Local energies of the Kitaev–Heisenberg chain

Each cell n ∈ ℤ has two spins ½, with Pauli matrices (Xₙ, Yₙ, Zₙ) and (X′ₙ, Y′ₙ, Z′ₙ), and

H = Σₙ [1.5 (ZₙZ′ₙ + Y′ₙYₙ₊₁) + 0.5 (YₙY′ₙ + XₙX′ₙ + Z′ₙZₙ₊₁ + X′ₙXₙ₊₁)].

Bound the ground-state energy per cell, e, by Barta's inequality with Jastrow functions.

Bounds are rounded outwards (lower ones down, upper ones up). Gaps come from the printed bounds.

Turns by multiples of π/2 about z, repeating every four cells, replace each off-diagonal element by minus its size. The ground state is then nonnegative, so for any ψ > 0, e is an average of the local energy Hψ/ψ per cell over configurations, and at least its minimum. A pattern lists the sites in the order 1, 1′, 2, … and repeats.

For ψ = 1 the local energy is 1 on ↑↑, −5 on ↑↓, −2 on ↑↑↑↓, −1 on ↑↑↓↓, −3 on ↑↓↓↑ and −11/3 on ↑↓↑↓↓↑, and a search of all patterns finds nothing lower than −5.

For ψ = Πₙ u^((1/2) ZₙZ′ₙ) v^((1/2) Z′ₙZₙ₊₁), lowering Z′ₙ and lowering Zₙ₊₁ multiplies ψ by u^(−Zₙ − Z′ₙ₊₁); lowering Z′ₙ and raising Zₙ₊₁, by u^(−Zₙ + Z′ₙ₊₁); lowering Zₙ and raising Z′ₙ, by v^(−Z′ₙ₋₁ + Zₙ₊₁) (with the values before the move).

pattern | local energy | at u = 2/3, v = 3/4
↑↑ | 2 − u⁻² | −0.2500
↑↓ | −2 − v² − 2u² | −3.4514
↑↑↑↓ | −2 | −2.0000
↑↑↓↓ | 1 − 2u⁻² | −3.5000
↑↓↓↑ | −1 − v⁻² − u² | −3.2222

Each piece of the local energy depends on at most four consecutive spins, so a configuration is a path through overlapping words, and the lowest is a cycle. The table shows a few, including the lowest from a search of them all, the pattern ↑↑↓↓, so e ≥ −3.5.

For ψ = Πₙ u^((1/2) ZₙZ′ₙ) v^((1/2) (ZₙZₙ₊₁ + Z′ₙZ′ₙ₊₁)) w^((1/2) Z′ₙZₙ₊₁), lowering Z′ₙ and lowering Zₙ₊₁ multiplies ψ by u^(−Zₙ − Z′ₙ₊₁) v^(−Z′ₙ₋₁ − Zₙ − Z′ₙ₊₁ − Zₙ₊₂); lowering Z′ₙ and raising Zₙ₊₁, by u^(−Zₙ + Z′ₙ₊₁) v^(−Z′ₙ₋₁ + Zₙ − Z′ₙ₊₁ + Zₙ₊₂); lowering Zₙ and raising Z′ₙ, by v^(−Zₙ₋₁ + Z′ₙ₋₁ − Zₙ₊₁ + Z′ₙ₊₁) w^(−Z′ₙ₋₁ + Zₙ₊₁).

pattern | local energy | at u = 5/9, v = 19/21, w = 5/9
↑↑ | 2 − u⁻²v⁻⁴ | −2.8351
↑↓ | −2 − v⁻⁴w² − 2u²v⁻⁴ | −3.3818
↑↑↑↓ | −2 | −2.0000
↑↑↓↓ | 1 − 2u⁻²v⁴ | −3.3422
↑↓↓↑ | −1 − v⁴w⁻² − u²v⁴ | −3.3779
↑↑↑↑↓↓↓↓ | 1.5 − 1.5u⁻² | −3.3600

With words of six spins, the search finds no cycle below the pattern ↑↓, so e ≥ −3.3818.

A matrix-product state of bond dimension 32 gives e ≤ −3.000. Each row below optimizes one factor for every product of z components of its type and of even degree. Distances count places in the order above. The factors printed above were simplified, so a row of the same type can do better. A gap is the distance to −3.000 as a fraction of |e| ≈ 3.000.

products | factors | e ≥ | gap | some lowest patterns | time
pairs, distance ≤ 1 | 2 | −3.416 | 14% | ↓↑, ↑↑↓↓, ↑↓↓↑ | 0.01 s
pairs, distance ≤ 2 | 4 | −3.376 | 13% | ↑↓, ↓↑, ↑↑↓↓ | 0.01 s
pairs, distance ≤ 3 | 6 | −3.208 | 6.9% | ↑↑, ↑↓, ↓↑ | 0.01 s
pairs, distance ≤ 4 | 8 | −3.198 | 6.6% | ↑↑, ↑↓, ↓↑ | 0.02 s
pairs, distance ≤ 5 | 10 | −3.180 | 6.0% | ↑↑, ↑↓, ↓↑ | 0.08 s
pairs, distance ≤ 6 | 12 | −3.178 | 5.9% | ↑↑, ↑↓, ↓↑ | 0.3 s
degree ≤ 4, distance ≤ 3 | 8 | −3.16601 | 5.5% | ↑↑, ↑↓, ↓↑ | 0.02 s
degree ≤ 4, distance ≤ 4 | 16 | −3.159 | 5.3% | ↑↓, ↓↑, ↑↑↑↓↓↓ | 0.05 s

So local energies and that state give −3.159 ≤ e ≤ −3.000. The lower bound comes from the optimized factors of the row “degree ≤ 4, distance ≤ 4”, by a separate certificate that is not printed. For comparison, locally translation-invariant density matrices on eight spins give e ≥ −3.088 (0.6 s), a gap of 0.088, which is 1.8 times narrower than the 0.159 of local energies. Altogether, with those density matrices, −3.088 ≤ e ≤ −3.000.